Spectral gap of a quantum graph with eight vertices and 16 wires

The wires are AB, AC, BG, CH, DE, DF, EF, EG, EH, FG, FH of length 1; AD, AF, BC, CE, DG of length 2. The Hamiltonian is −d²/dx², with ψ continuous and outgoing slopes that add up to zero at each vertex, so λ₁ = 0. Bound the gap λ₂. Which wire's length matters most?

Bounds are rounded outwards (lower ones down, upper ones up). Percentages and ratios come from the printed bounds.

No single cut disconnects the graph, so rearrangement compares it with a ring of the same length 21: λ₂ ≥ 4π²/441 ≥ 0.0895.

From above, take ψ linear on each wire, with A = 9, B = 10, C = 10, D = −9, E = −6, F = −6, G = −5, H = −1.

wire | ℓ | ∫ψ′² | ∫ψ | ∫ψ²
AB | 1 | 1 | 19/2 | 271/3
AC | 1 | 1 | 19/2 | 271/3
AD | 2 | 162 | 0 | 54
AF | 2 | 225/2 | 3 | 42
BC | 2 | 0 | 20 | 200
BG | 1 | 225 | 5/2 | 25
CE | 2 | 128 | 4 | 152/3
CH | 1 | 121 | 9/2 | 91/3
DE | 1 | 9 | −15/2 | 57
DF | 1 | 9 | −15/2 | 57
DG | 2 | 8 | −14 | 302/3
EF | 1 | 0 | −6 | 36
EG | 1 | 1 | −11/2 | 91/3
EH | 1 | 25 | −7/2 | 43/3
FG | 1 | 1 | −11/2 | 91/3
FH | 1 | 25 | −7/2 | 43/3
all | 21 | 1657/2 | 0 | 2768/3

Its mean is zero, so λ₂ ≤ (1657/2)/(2768/3) = 4971/5536 ≤ 0.8980.

On all such functions, ∫ψ′² − 0.87∫ψ² has the diagonal (1.26, 1.34, 1.26, 1.26, 2.76, 2.76, 2.05, 2.13) and the off-diagonals −1.145 for ℓ = 1 and −0.79 for ℓ = 2. Of its pivots 1.26, 0.300, −11.0, 1.42, 2.39, 1.51, 0.772, 1.51, one is negative, so these functions' gap exceeds 0.87. The rest of a general ψ vanishes at the vertices, adds its energy without a cross term, and costs at least π²/4. By Cauchy–Schwarz, 1/λ₂ ≤ 1/0.87 + 4/π², so λ₂ ≥ 0.6432. Dividing the wires into equal elements, the same two arguments give:

length | nodes | lower | upper | width/upper | time
1 | 13 | 0.755 | 0.819 | 7.8% | 1 ms
1/2 | 34 | 0.765 | 0.781 | 2.0% | 3 ms
1/4 | 76 | 0.7672 | 0.7710 | 0.49% | 5 ms
1/8 | 160 | 0.76775 | 0.76869 | 0.12% | 20 ms

On a wire of length ℓ, a solution of energy k² is fixed by its end values, which allows an exact count. The number of levels below k² is Σ⌊kℓ/π⌋ plus the number of negative Gaussian pivots of the vertex matrix with diagonal Σ cot kℓ and off-diagonals −1/sin kℓ.

Here every kℓ is below π, so only the pivots count.

k | pivots, A to H | count
0.8763 | 1.30, 0.177, −30.4, 1.43, 2.71, 1.50, 0.015, 0.098 | 1
0.87631 | 1.30, 0.177, −30.4, 1.43, 2.71, 1.50, 0.014, −0.0034 | 2

The count alone gives 0.767901 ≤ λ₂ ≤ 0.767920, and its lower bound is 8.6 times the first one.

Shortening a wire cannot lower λ₂. Here each in turn loses a length of 1/2.

wire | trial ψ at its vertices | new λ₂ ≥ | new λ₂ ≤ | change of midpoint
AD | 9, −9 | 0.81146 | 0.81147 | +5.7%
CE | 10, −6 | 0.80885 | 0.80886 | +5.3%
AF | 9, −6 | 0.79406 | 0.79407 | +3.4%
BG | 10, −5 | 0.87639 | 0.87640 | +14%
CH | 10, −1 | 0.84022 | 0.84023 | +9.4%
EH | −6, −1 | 0.78369 | 0.78370 | +2.1%
FH | −6, −1 | 0.78691 | 0.78692 | +2.5%
DG | −9, −5 | 0.80351 | 0.80352 | +4.6%
DE | −9, −6 | 0.79399 | 0.79400 | +3.4%
DF | −9, −6 | 0.79374 | 0.79375 | +3.4%
AB | 9, 10 | 0.79205 | 0.79206 | +3.1%
AC | 9, 10 | 0.80000 | 0.80001 | +4.2%
EG | −6, −5 | 0.77736 | 0.77737 | +1.2%
FG | −6, −5 | 0.77897 | 0.77898 | +1.4%
BC | 10, 10 | 0.83365 | 0.83366 | +8.6%
EF | −6, −6 | 0.77901 | 0.77902 | +1.4%

Among these, the largest rise is 14%, for BG.